Shooting with a truncated series for a Coulomb-plus-cubic potential in three dimensions

(a) A particle in three dimensions has H = −∇² + V with V = r³ − 4/r (ħ²/2m = 1). E₀ is its lowest energy. Enclose E₀ with a few terms of a Taylor series.
(b) As in (a), with V = 2r³ − 4/r.
(c) As in (a), with V = 9r³ − 4/r.

Bounds are rounded outwards (lower ones down, upper ones up). Gaps and percentages come from the rounded numbers as printed.

(a) The ground state has no node, so work among radial states. Here ∇²ψ = ψ″ + 2ψ′/r, with weight r².

Solve (H − E)Pφ = 0 by a series P = Σcₙrⁿ with c₀ = 1, and cut it off, leaving (H − E)Pφ = Rφ. If P > 0 and R ≥ 0, Barta's inequality gives E₀ ≥ E. If R ≤ 0 up to a first zero of P, then Pφ cut off there is a trial state, and E₀ ≤ E.

With E = −11/3 and φ = e^(−3r), n(n + 1)cₙ = (6n − 4)cₙ₋₁ − (16/3)cₙ₋₂ + cₙ₋₅. So c₁ = 2/2 = 1 and c₂ = (8 − 16/3)/6 = 4/9. Stopping there,
  P = 4r²/9 + r + 1 > 0
  R = 4r⁵/9 + r⁴ + r³ − 64r²/27 + 8r/9 = r²(r − 1/2)²(4r/9 + 13/9) + (7/3)r(r − 295/504)² + 9743r/108864 ≥ 0
so E₀ ≥ −11/3 > −3.67.

With E = −13/4 and φ = e^(−2r), n(n + 1)cₙ = (4n − 4)cₙ₋₁ − (3/4)cₙ₋₂ + cₙ₋₅. So c₁ = 0/2 = 0, c₂ = (−3/4)/6 = −1/8 and c₃ = (−1)/12 = −1/12. Stopping there,
  P(2) = 1 − 1/2 − 2/3 < 0
  −R = r⁶/12 + r⁵/8 − 17r³/16 + 29r²/32 = r³(r − 5/4)²(r/12 + 1/3) + (45/64)r²(r − 152/135)² + 193r²/12960 ≥ 0 up to r = 2
so E₀ ≤ −13/4 = −3.25.

So −3.67 ≤ E₀ ≤ −3.25, a gap of 8.0% of the kinetic energy (5.26). Numerically (uncertified) E₀ ≈ −3.398. On the same scale the lower bound misses it by 5.2%, and the upper by 2.8%.

(b) With E = −4 and φ = e^(−2r), n(n + 1)cₙ = (4n − 4)cₙ₋₁ + 2cₙ₋₅. So c₁ = 0/2 = 0 and c₂ = 0/6 = 0. Stopping there,
  P = 1 > 0
  R = 2r³ ≥ 0
so E₀ ≥ −4.

With E = −13/4 and φ = e^(−2r), n(n + 1)cₙ = (4n − 4)cₙ₋₁ − (3/4)cₙ₋₂ + 2cₙ₋₅. So c₁ = 0/2 = 0, c₂ = (−3/4)/6 = −1/8, c₃ = (−1)/12 = −1/12, c₄ = (−1 + 3/32)/20 = −29/640 and c₅ = (−29/40 + 1/16 + 2)/30 = 107/2400. Stopping there,
  P = 107r⁵/2400 − 29r⁴/640 − r³/12 − r²/8 + 1 = (r − 2)²(107r³/2400 + 1277r²/9600 + r/4 + 1/4) + 49r³/2400 + 223r²/2400 > 0
  R = 107r⁸/1200 − 29r⁷/320 − r⁶/6 − 907r⁵/3200 + 7109r⁴/7680 = r⁵(r − 2)²(107r/1200 + 1277/4800) + (649/1200)r⁴(r − 5/4)² + 43r⁵/9600 + 619r⁴/7680 ≥ 0
so E₀ ≥ −13/4 = −3.25.

With E = −8/3 and φ = e^(−2r), n(n + 1)cₙ = (4n − 4)cₙ₋₁ − (4/3)cₙ₋₂ + 2cₙ₋₅. So c₁ = 0/2 = 0, c₂ = (−4/3)/6 = −2/9 and c₃ = (−16/9)/12 = −4/27. Stopping there,
  P(2) = 1 − 8/9 − 32/27 < 0
  −R = 8r⁶/27 + 4r⁵/9 − 178r³/81 + 40r²/27 = r²(r − 1)²(8r²/27 + 28r/27 + 119/162) + (169/162)r²(r − 11/13)² ≥ 0 up to r = 2
so E₀ ≤ −8/3 < −2.66.

With E = −14/5 and φ = e^(−3r), n(n + 1)cₙ = (6n − 4)cₙ₋₁ − (31/5)cₙ₋₂ + 2cₙ₋₅. So c₁ = 2/2 = 1, c₂ = (8 − 31/5)/6 = 3/10, c₃ = (21/5 − 31/5)/12 = −1/6 and c₄ = (−10/3 − 93/50)/20 = −779/3000. Stopping there,
  P(2) = 1 + 2 + 6/5 − 4/3 − 1558/375 < 0
  −R = 779r⁷/1500 + r⁶/3 − 3r⁵/5 − 54149r⁴/15000 + 1859r³/500 = r⁴(r − 5/4)²(779r/1500 + 979/600) + (2561/960)r³(r − 7/6)² + 46973r⁴/720000 + 75127r³/864000 ≥ 0 up to r = 2
so E₀ ≤ −14/5 = −2.8.

So −3.25 ≤ E₀ ≤ −2.80, a gap of 7.6% of the kinetic energy (5.92). Numerically (uncertified) E₀ ≈ −2.988. On the same scale the lower bounds −4.00 and −3.25 miss it by 17% and 4.4%, and the upper bounds −2.66 and −2.80 by 5.5% and 3.2%.

(c) With E = −3 and φ = e^(−7r/2), n(n + 1)cₙ = (7n − 4)cₙ₋₁ − (37/4)cₙ₋₂ + 9cₙ₋₅. So c₁ = 3/2 and c₂ = (15 − 37/4)/6 = 23/24. Stopping there,
  P = 23r²/24 + 3r/2 + 1 > 0
  R = 69r⁵/8 + 27r⁴/2 + 9r³ − 851r²/96 + 29r/12 = r(r − 1/3)²(69r²/8 + 77r/4 + 167/8) + 839r²/288 + 7r/72 ≥ 0
so E₀ ≥ −3.

With E = −2 and φ = e^(−2r), n(n + 1)cₙ = (4n − 4)cₙ₋₁ − 2cₙ₋₂ + 9cₙ₋₅. So c₁ = 0/2 = 0, c₂ = (−2)/6 = −1/3, c₃ = (−8/3)/12 = −2/9, c₄ = (−8/3 + 2/3)/20 = −1/10 and c₅ = (−8/5 + 4/9 + 9)/30 = 353/1350. Stopping there,
  P = 353r⁵/1350 − r⁴/10 − 2r³/9 − r²/3 + 1 = (r − 4/3)²(353r³/1350 + 2419r²/4050 + 27r/32 + 9/16) + 4013r³/64800 + 85243r²/291600 > 0
  R = 353r⁸/150 − 9r⁷/10 − 2r⁶ − 2378r⁵/675 + 733r⁴/135 = r⁵(r − 1)²(353r/150 + 571/150) + (163/50)r⁴(r − 5/4)² + 443r⁵/540 + 1451r⁴/4320 ≥ 0
so E₀ ≥ −2.

With E = 0 and φ = e^(−3r), n(n + 1)cₙ = (6n − 4)cₙ₋₁ − 9cₙ₋₂ + 9cₙ₋₅. So c₁ = 2/2 = 1, c₂ = (8 − 9)/6 = −1/6 and c₃ = (−7/3 − 9)/12 = −17/18. Stopping there,
  P(2) = 1 + 2 − 2/3 − 68/9 < 0
  −R = 17r⁶/2 + 3r⁵/2 − 9r⁴ − 35r³/2 + 313r²/18 = r²(r − 1)²(17r²/2 + 37r/2 + 31/2) + 4r²(r − 5/8)² + 47r²/144 ≥ 0 up to r = 2
so E₀ ≤ 0.

So −2.00 ≤ E₀ ≤ 0.00, a gap of 24% of the kinetic energy (8.34). Numerically (uncertified) E₀ ≈ −1.191. On the same scale the lower bounds −3.00 and −2.00 miss it by 22% and 9.7%, and the upper by 14%.